Positive kernels for the spin-½ chain with Ising couplings 2/(r² + 1), a transverse field and short-range Ising bonds

Each site n ∈ ℤ has a spin Sₙ of length ½ (ħ = 1), and

H = Σₙ Σᵣ J(r) SˣₙSˣₙ₊ᵣ + Σₙ [−0.75 Sᶻₙ − 1.5 SˣₙSˣₙ₊₁],

with J(r) = 2/(r² + 1) for every r ≥ 1. Bound the ground-state energy per site, e, with no cut-off on the range.

Bounds are rounded outwards (lower ones down, upper ones up), and each term of a lower bound, such as the self-energy, is rounded down. Gaps and percentages come from the printed numbers.

For a block of ℓ adjacent spins with total spin T, let Q(ℓ) = (Tˣ)² ≥ 0. Summed over positions, it holds each pair at distance r < ℓ with weight 2(ℓ − r), and each (Sˣₙ)² with weight ℓ. Since J = 1, 2/5, 1/5, 2/17, 1/13, 2/37, … is convex, the numbers a(ℓ) = [J(ℓ − 1) − 2J(ℓ) + J(ℓ + 1)]/2 are positive: a(4) = 23/1105, a(5) = 73/8177, a(6) ≈ 0.00441, a(7) ≈ 0.00241, …. Per site, the sum of a(ℓ)Q(ℓ) over ℓ ≥ 4 is ½G(0) (Sˣₙ)² + Σᵣ G(r) SˣₙSˣₙ₊ᵣ, where G equals J for r ≥ 3 and continues inwards along a straight line, G(2) = 24/85, G(1) = 31/85 and G(0) = 38/85. G is called a positive kernel because this operator is nonnegative. Odd blocks have half-integer spin and Q ≥ 1/4, so it is even at least (1/4)[a(5) + a(7) + …] ≥ 0.0033.

Taking that operator out of H leaves J − G = 54/85 at r = 1 and 2/17 at r = 2, the short-range terms, and the self-energy −(19/85) (Sˣₙ)² = −19/340. Apart from that constant, this is the sum of the translates of

K = −(147/340) (Sˣ₁Sˣ₂ + Sˣ₂Sˣ₃) + (2/17) Sˣ₁Sˣ₃ − (1/4) (Sᶻ₁ + Sᶻ₂ + Sᶻ₃),

and so at least K's lowest level per site. The sectors of K begin at −0.41621 for even parity of the number of steps down from all spins up and −0.275 for odd. So e ≥ −0.4163 − 0.0559 + 0.0033 = −0.4689.

A matrix-product state of bond dimension 24, with blocks of over 49 spins bounded piecewise by Cauchy–Schwarz, gives e ≤ −0.391. It has ⟨Q(4)⟩ = 1.07, ⟨Q(5)⟩ = 1.26, ⟨Q(6)⟩ = 1.44, ⟨Q(7)⟩ = 1.63 and ⟨Q(12)⟩ = 2.60. Its Σ a(ℓ)[⟨Q(ℓ)⟩ − min Q(ℓ)] over 4 ≤ ℓ ≤ 49 is 0.0515, which is 66% of the gap from −0.391 down to −0.4689.

Using only blocks with ℓ ≥ 6 gives G(0), …, G(4) ≈ 0.1913, 0.1684, 0.1455, 0.1227, 0.09979, so J − G ≈ 0.8316, 0.2545, 0.0773, 0.0179. Sharing each remaining term unevenly among its copies on five spins gives

K = −0.1 Sˣ₁Sˣ₂ − 0.2342 Sˣ₂Sˣ₃ − 0.2342 Sˣ₃Sˣ₄ − 0.1 Sˣ₄Sˣ₅ + 0.08 Sˣ₁Sˣ₃ + 0.0945 Sˣ₂Sˣ₄ + 0.08 Sˣ₃Sˣ₅ + 0.03865 Sˣ₁Sˣ₄ + 0.03865 Sˣ₂Sˣ₅ + 0.0179 Sˣ₁Sˣ₅ − 0.04 Sᶻ₁ − 0.2 Sᶻ₂ − 0.27 Sᶻ₃ − 0.2 Sᶻ₄ − 0.04 Sᶻ₅.

The sectors of K begin at −0.3970 for even parity and −0.366 for odd. So e ≥ −0.3970 − 0.0240 (self-energy) + 0.0010 (odd blocks) − 0.0001 (rounding of the couplings) = −0.4201.

Below, couplings that fit in a cluster are bounded by minimizing over density matrices with equal left and right marginals. The longer ones are each set to their least value, −0.25 J(r), or absorbed in a kernel that equals J at those distances. It is the straight line, or an optimized one that may hold any squares of weighted sums of 25 adjacent spins and reweight the odd blocks. A gap is the distance to −0.391 as a fraction of |e| ≈ 0.391.

spins | ΣJ beyond the cluster | bond by bond | gap | straight line | gap | optimized | gap | its time
3 | 0.75 | −0.589 | 51% | −0.457 | 17% | −0.443 | 13% | 0.1 s
4 | 0.55 | −0.540 | 38% | −0.431 | 10% | −0.421 | 7.7% | 0.1 s
5 | 0.44 | −0.511 | 31% | −0.418 | 6.9% | −0.412 | 5.4% | 0.1 s
6 | 0.36 | −0.490 | 25% | −0.411 | 5.1% | −0.407 | 4.1% | 0.2 s
7 | 0.30 | −0.475 | 21% | −0.407 | 4.1% | −0.404 | 3.3% | 1 s

Altogether −0.404 ≤ e ≤ −0.391. The lower bound comes from the table's optimized entry for seven spins, by a separate certificate that is not printed. On seven spins the optimized kernel leaves a gap of 0.013, 6.5 times smaller than the 0.084 from bounding far bonds one by one. The kernels there, and the uncertified means of SˣₙSˣₙ₊ᵣ, are:

r | J | straight-line G | optimized G | mean with the optimized G | in the trial state
0 | – | 0.105 | 0.075 | – | –
1 | 1.0 | 0.095 | 0.056 | 0.040 | 0.037
2 | 0.40 | 0.086 | 0.055 | −0.023 | −0.025
3 | 0.20 | 0.077 | 0.053 | −0.036 | −0.028
4 | 0.12 | 0.068 | 0.050 | −0.036 | −0.014
5 | 0.077 | 0.058 | 0.044 | −0.023 | −0.002
6 | 0.054 | 0.049 | 0.036 | 0.040 | 0.002